Closing the energy window by Temple's bound: 6 electrons in 5 orbitals of diaminocarbene

Diaminocarbene (CH₄N₂, SMILES N[C]N, with its heavy atoms numbered from the left). Bond lengths in Å: N1–C, C–N3 1.33; N3–H6 1.02. We keep 6 electrons in 5 localized RHF/cc-pVDZ orbitals, and freeze the other 18. Filled in the mean field: 1 = σ(N3–H6), 2 = π(N1–C), 3 = π(C–N3). Empty: 4 = π*(N1–C–N3), 5 = σ*(N3–H6).
H = Σ h_pq E_pq + ½ Σ (pq|rs) (E_pq E_rs − δ_qr E_ps), where E_pq = a†_p↑ a_q↑ + a†_p↓ a_q↓. It is defined by these rounded integrals, in millihartree, with h_pq = h_qp and (pq|rs) = (qp|rs) = (rs|pq). Any others are small, and are set to zero.
h11 = −3042, h22 = −2003, h33 = −2549, h44 = −1763, h55 = −1989, h15 = −314, h23 = −31, h24 = 35, h34 = −202
(11|11) = 764, (11|22) = 229, (11|33) = 522, (11|44) = 320, (11|55) = 675, (22|22) = 594, (22|33) = 252, (22|44) = 396, (22|55) = 221, (33|33) = 594, (33|44) = 396, (33|55) = 487, (44|44) = 541, (44|55) = 309, (55|55) = 660
(13|13) = 41, (14|14) = 9, (15|15) = 166, (23|23) = 6, (24|24) = 71, (34|34) = 71, (35|35) = 21, (45|45) = 6
(11|15) = 57, (11|23) = −11, (11|24) = −26, (11|34) = 102, (22|15) = 14, (22|23) = −6, (22|24) = 92, (22|34) = −46, (33|15) = 126, (33|23) = −6, (33|24) = −46, (33|34) = 92, (44|15) = 59, (44|23) = 20, (44|24) = −53, (44|34) = −53, (55|15) = 22, (55|23) = −10, (55|24) = −25, (55|34) = 91
(12|13) = −3, (12|14) = −2, (12|35) = −2, (12|45) = −1, (13|14) = 18, (13|25) = −2, (13|35) = 23, (13|45) = 12, (14|25) = −1, (14|35) = 11, (14|45) = 6, (15|23) = −4, (15|24) = −13, (15|34) = 39, (23|24) = −14, (23|34) = −14, (24|34) = 8, (25|35) = −2, (25|45) = −1, (35|45) = 10

The aim is a narrow window on the lowest singlet level of one symmetry, proved with a short trial state. The exact low levels and their states were computed first, by diagonalization. No proof relies on them, but they were used to pose the problem, and help to choose the symmetry, where to start and which bounds to try or keep. A ket such as |2u2d0⟩ is the normalized, spin-adapted configuration with those occupations n1, n2, …, where u and d are single electrons that raise and lower the running spin by ½ (Condon–Shortley phases, creators in orbital order). Numbers are shown rounded, so 0.00 need not be exactly zero, and bounds are rounded outwards. Any number whose inputs aren't all shown comes from unrounded values, and a list of the lowest or largest may stop within a tie.

Setting up
Every term of H conserves the parity of n1 + n5. E₁ ≤ E₂ ≤ … are the levels of H on the 28 singlet configurations of 6 electrons with n1 + n5 even.
Measure energies from ⟨22200|H|22200⟩ = 2h11 + 2h22 + 2h33 + (11|11) + (22|22) + (33|33) + 4(11|22) + 4(11|33) + 4(22|33) − 2(13|13) − 2(23|23) = −2·3042 − 2·2003 − 2·2549 + 764 + 594 + 594 + 4·229 + 4·522 + 4·252 − 2·41 − 2·6 = −9318. The mean field of |22200⟩, F_pq = h_pq + Σ_r n_r [(pq|rr) − ½(pr|rq)], has F11 = −817, F22 = −453, F33 = −454, F44 = 310, F55 = 590 and F23 = −62, with the rest at most 2 in size.
The lowest diagonal energies:
  |22200⟩ at 0
  ⟨2u2d0|H|2u2d0⟩ = F44 − F22 − (22|44) + 2(24|24) = 310 + 453 − 396 + 2·71 = 509 (π(N1–C) → π*)
  ⟨22ud0|H|22ud0⟩ = F44 − F33 − (33|44) + 2(34|34) = 310 + 454 − 396 + 2·71 = 510 (π(C–N3) → π*)
  ⟨2ud20|H|2ud20⟩ = 2F44 − F22 − F33 + (44|44) + (22|33) − 2(22|44) − 2(33|44) + (23|23) + (24|24) + (34|34) = 2·310 + 453 + 454 + 541 + 252 − 2·396 − 2·396 + 6 + 71 + 71 = 884 (π(N1–C) π(C–N3) → π*²)

A trial state for E₁
A trial state ψ has a mean μ, which is an upper bound, a residual r = (H − μ)ψ and a variance σ² = |r|²/|ψ|². Start from ψ = |22200⟩, with μ = 0. Its couplings include:
  ⟨22020|H|22200⟩ = (34|34) = 71 (π(C–N3)² → π*²)
  ⟨20220|H|22200⟩ = (24|24) = 71 (π(N1–C)² → π*²)
  ⟨u2dud|H|22200⟩ = −(14|35) − (15|34) = −11 − 39 = −50 (σ π(C–N3) → π* σ*)
  ⟨02202|H|22200⟩ = (15|15) = 166 (σ² → σ*²)
So σ² = 166² + 71² + 71² + 50² + … = 43800. If the first level is E and the second is at least β > μ, then ⟨(H − E)(H − β)⟩ ≥ 0 gives Temple's bound E ≥ μ − σ²/(β − μ), whose last term is the loss.

A lower bound on E₂
Gershgorin's theorem, with positive weights w, comes from a square (w_g c_f ± w_f c_g)² in the amplitudes of each two coupled configurations. Outside a chosen model space, it puts H above the diagonal matrix G_f = H_ff − R_f/w_f, with R_f = Σ |H_fg| w_g over the others outside. If the model space has m configurations, then by min-max level m + 1 is at least the lowest row G_f.
Take |22200⟩ as the model space. Equal weights give:
  |2u2d0⟩: 509 − (206.5 to |20220⟩ + 166 to |0u2d2⟩ + 58 to |22ud0⟩ + 262.3 to 15 others) = −184
  |22ud0⟩: 510 − (207.9 to |22020⟩ + 166 to |02ud2⟩ + 67 to |u202d⟩ + 344.3 to 14 others) = −275.2
  |2ud20⟩: 884 − (166 to |0ud22⟩ + 48 to |uu2dd⟩ + 34 to |uud2d⟩ + 162 to 15 others) = 474
The other 24 rows are at least 481. So E₂ ≥ −276. With β = −276, which isn't above μ, there's no bound yet.

The gap or the state?
To second order, μ can fall to 0 − 27 = −27, against β = −276, which isn't at least 10 higher. So work on the gap.

A better lower bound on E₂
No weights can lift every row above a configuration's second-order energy, the lowest root of t = H_ff − Σ H_fg²/(H_gg − t), since each neighbour g needs w_g ≥ |H_fg| w_f/(H_gg − t). The lowest root, for |22ud0⟩, is t = 510 − 208²/(1221 − t) − 58²/(509 − t) − 166²/(2411 − t) − … = 396. The true limit for weights is 340 (computed), the lowest level outside the model space if every coupling is made negative. To reach a target t, start at w = 1 and keep raising each weight to the first whole number above R_f/(H_ff − t).
Take the target t = 320, which bisection finds to be the highest multiple of 20 that weights of up to 50 reach. Two rows fall short, needing 693/189 = 3.7 for |2u2d0⟩ and 785/190 = 4.1 for |22ud0⟩. The weights settle at 30 for |22ud0⟩; 24 for |2u2d0⟩; 10 for |22020⟩; 7 for |20220⟩; 5 for |u220d⟩, |u2dud⟩ and |u2udd⟩; 2 to 4 for 11 more; 1 elsewhere. For example:
  |2u2d0⟩: 509 − (58·30 to |22ud0⟩ + 206·7 to |20220⟩ + 1328 to 16 others)/24 = 321
  |22ud0⟩: 510 − (208·10 to |22020⟩ + 58·24 to |2u2d0⟩ + 2148 to 15 others)/30 = 323
So E₂ ≥ 320. With β = 320, E₁ ≥ 0.0 − 43800/320 = −137.

The gap or the state?
Within the four lowest configurations, H's second eigenvalue shows that E₂ ≤ 452, so no β can be higher. Raising β to 452 would cut the loss by 1 − 320/452 = 29%, whereas one more configuration would cancel 63% of σ². So work on the state.

Improving the trial state for E₁
A configuration f with residual r is added to ψ with the amplitude that minimizes μ, about −r/Δ with Δ = H_ff − μ, for a gain of about r²/Δ/|ψ|² at second order. Each addition cancels its share of σ², but brings new residuals.
Candidates to add:
  |22020⟩: r = 71, Δ = 1221, amplitude −0.058, gain 4.1, share 12%
  |20220⟩: r = 71, Δ = 1219, amplitude −0.058, gain 4.1, share 12%
  |02202⟩: r = 166, Δ = 1870, amplitude −0.088, gain 15, share 63%
Add |02202⟩, the best one of these for the window. Then μ = (−2·0.088·166 + 0.088²·1870)/1.008 = −14.6 and σ² = 15300. So E₁ ≥ −14.6 − 15300/335 = −61. Instead, |22020⟩ gives μ = −4.1, σ² = 38300, E₁ ≥ −123; |20220⟩ gives μ = −4.1, σ² = 38700, E₁ ≥ −124.

The gap or the state?
Raising β to 452 would cut the loss by 1 − 335/467 = 28%, whereas two more configurations would cancel 65% of σ². So work on the state.

Improving the trial state for E₁
Candidates to add:
  |22020⟩: r = 71, Δ = 1236, amplitude −0.057, gain 4.0, share 33%
  |20220⟩: r = 71, Δ = 1234, amplitude −0.057, gain 4.0, share 33%
  |u2udd⟩: r = 48.5 − 0.088·68 = 43, Δ = 1492, amplitude −0.028, gain 1.2, share 12%
  |u2dud⟩: r = −50 + 0.088·15 = −48.7, Δ = 1319, amplitude 0.037, gain 1.8, share 15%
Add |22020⟩ and |20220⟩, the best two of these for the window. Then |ψ|² = 1.014, μ = −22.6 and σ² = 5360. So E₁ ≥ −22.6 − 5360/343 = −38.3.

The gap or the state?
Raising β to 452 would cut the loss by 1 − 343/475 = 28%, whereas four more configurations would cancel 81% of σ². So work on the state.

Improving the trial state for E₁
Candidates to add:
  |22002⟩: r = 21 − 0.088·41 − 0.057·6 = 17, Δ = 1459, amplitude −0.012, gain 0.20, share 5%
  |u2udd⟩: r = 48.5 − 0.088·68 − 0.057·68 = 39, Δ = 1500, amplitude −0.026, gain 0.98, share 28%
  |u2dud⟩: r = −50 + 0.088·15 + 0.057·15 = −48, Δ = 1327, amplitude 0.036, gain 1.7, share 42%
  |uu2dd⟩: r = −21 + 0.088·23 + 0.057·23 = −18, Δ = 1482, amplitude 0.012, gain 0.20, share 6%
Add |u2udd⟩ and |u2dud⟩, the best two of these for the window. Then |ψ|² = 1.016, μ = −25.0 and σ² = 2340. So E₁ ≥ −24.98 − 2340/345 = −31.8.

The gap or the state?
Raising β to 452 would cut the loss by 1 − 345/477 = 28%, whereas six more configurations would cancel 76% of σ². So work on the state.

Improving the trial state for E₁
Candidates to add:
  |22ud0⟩: r = 0.057·208 − 2.8 + 0.036·59 + 0.026·61 + … = 12, Δ = 535, amplitude −0.022, gain 0.25, share 6%
  |22002⟩: r = 21 − 0.088·41 + 0.026·19 + 0.036·13 + … = 18, Δ = 1461, amplitude −0.012, gain 0.22, share 14%
  |2u2d0⟩: r = 0.057·206 − 1.4 − 0.057·20 − 0.036·4.2 + … = 9.0, Δ = 534, amplitude −0.017, gain 0.15, share 3%
  |u202d⟩: r = 0.057·165 + 0.026·194 + 0.036·100 = 18, Δ = 2341, amplitude −0.008, gain 0.14, share 14%
  |uu2dd⟩: r = −21 + 0.088·23 − 0.026·53 + 0.057·23 + … = −19.2, Δ = 1484, amplitude 0.013, gain 0.24, share 15.5%
  |ud2ud⟩: r = 14 + 0.036·41 − 0.088·11 − 0.057·11 + … = 14, Δ = 1250, amplitude −0.011, gain 0.16, share 8%
  |02022⟩: r = −0.057·166 − 0.088·71 − 0.036·50 − 0.026·48 = −19, Δ = 3178, amplitude 0.006, gain 0.11, share 15%
  |00222⟩: r = −0.057·166 − 0.088·71 = −15.7, Δ = 3108, amplitude 0.005, gain 0.078, share 10%
Add all but |2u2d0⟩ and |ud2ud⟩, the best six of these for the window. Then |ψ|² = 1.017, μ = −25.98 and σ² = 510. So E₁ ≥ −25.976 − 510.5/346 = −27.46. Choosing by gain gives μ = −26.05, σ² = 890, E₁ ≥ −28.63. Choosing by share gives μ = −25.86, σ² = 577, E₁ ≥ −27.53.

Result
The states that were shown but not kept give E₁ ≤ −26.05. The trial state is now ψ = |22200⟩ − 0.088|02202⟩ − 0.057|22020⟩ − 0.057|20220⟩ − 0.026|u2udd⟩ + 0.036|u2dud⟩ − 0.022|22ud0⟩ − 0.012|22002⟩ − 0.008|u202d⟩ + 0.013|uu2dd⟩ + 0.006|02022⟩ + 0.005|00222⟩. So E₁ lies in [−27.46, −26.05], a window of 1.41. Diagonalization gives E₁ = −26.451 and E₂ = 366 (computed). So μ is 0.475 too high, as if all of the residual lay 510/0.475 = 1100 above it, whereas Temple's bound has to put it at β − μ = 346.
Temple's loss with each β, for the states with σ² = 15300 and 510:
  equal weights, β = −276: no bound
  unequal weights, β = 320: 46 and 1.5
  the exact E₂, β = 366: 40 and 1.3

The other symmetries
O₁ ≤ O₂ ≤ … are the levels of H on the 22 singlet configurations of 6 electrons with any other parities. These need only pass −26.05.
Take an empty model space. Equal weights give:
  |22u0d⟩: 599 − (127 to |u2d02⟩ + 71 to |20u2d⟩ + 68 to |2u20d⟩ + 152 to 13 others) = 181
  |2u20d⟩: 822 − (136 to |2uudd⟩ + 119 to |202ud⟩ + 112 to |2udud⟩ + 265 to 13 others) = 190
The other 20 rows are at least 343. So O₁ ≥ 181. Hence E₁ is the lowest singlet level of any symmetry.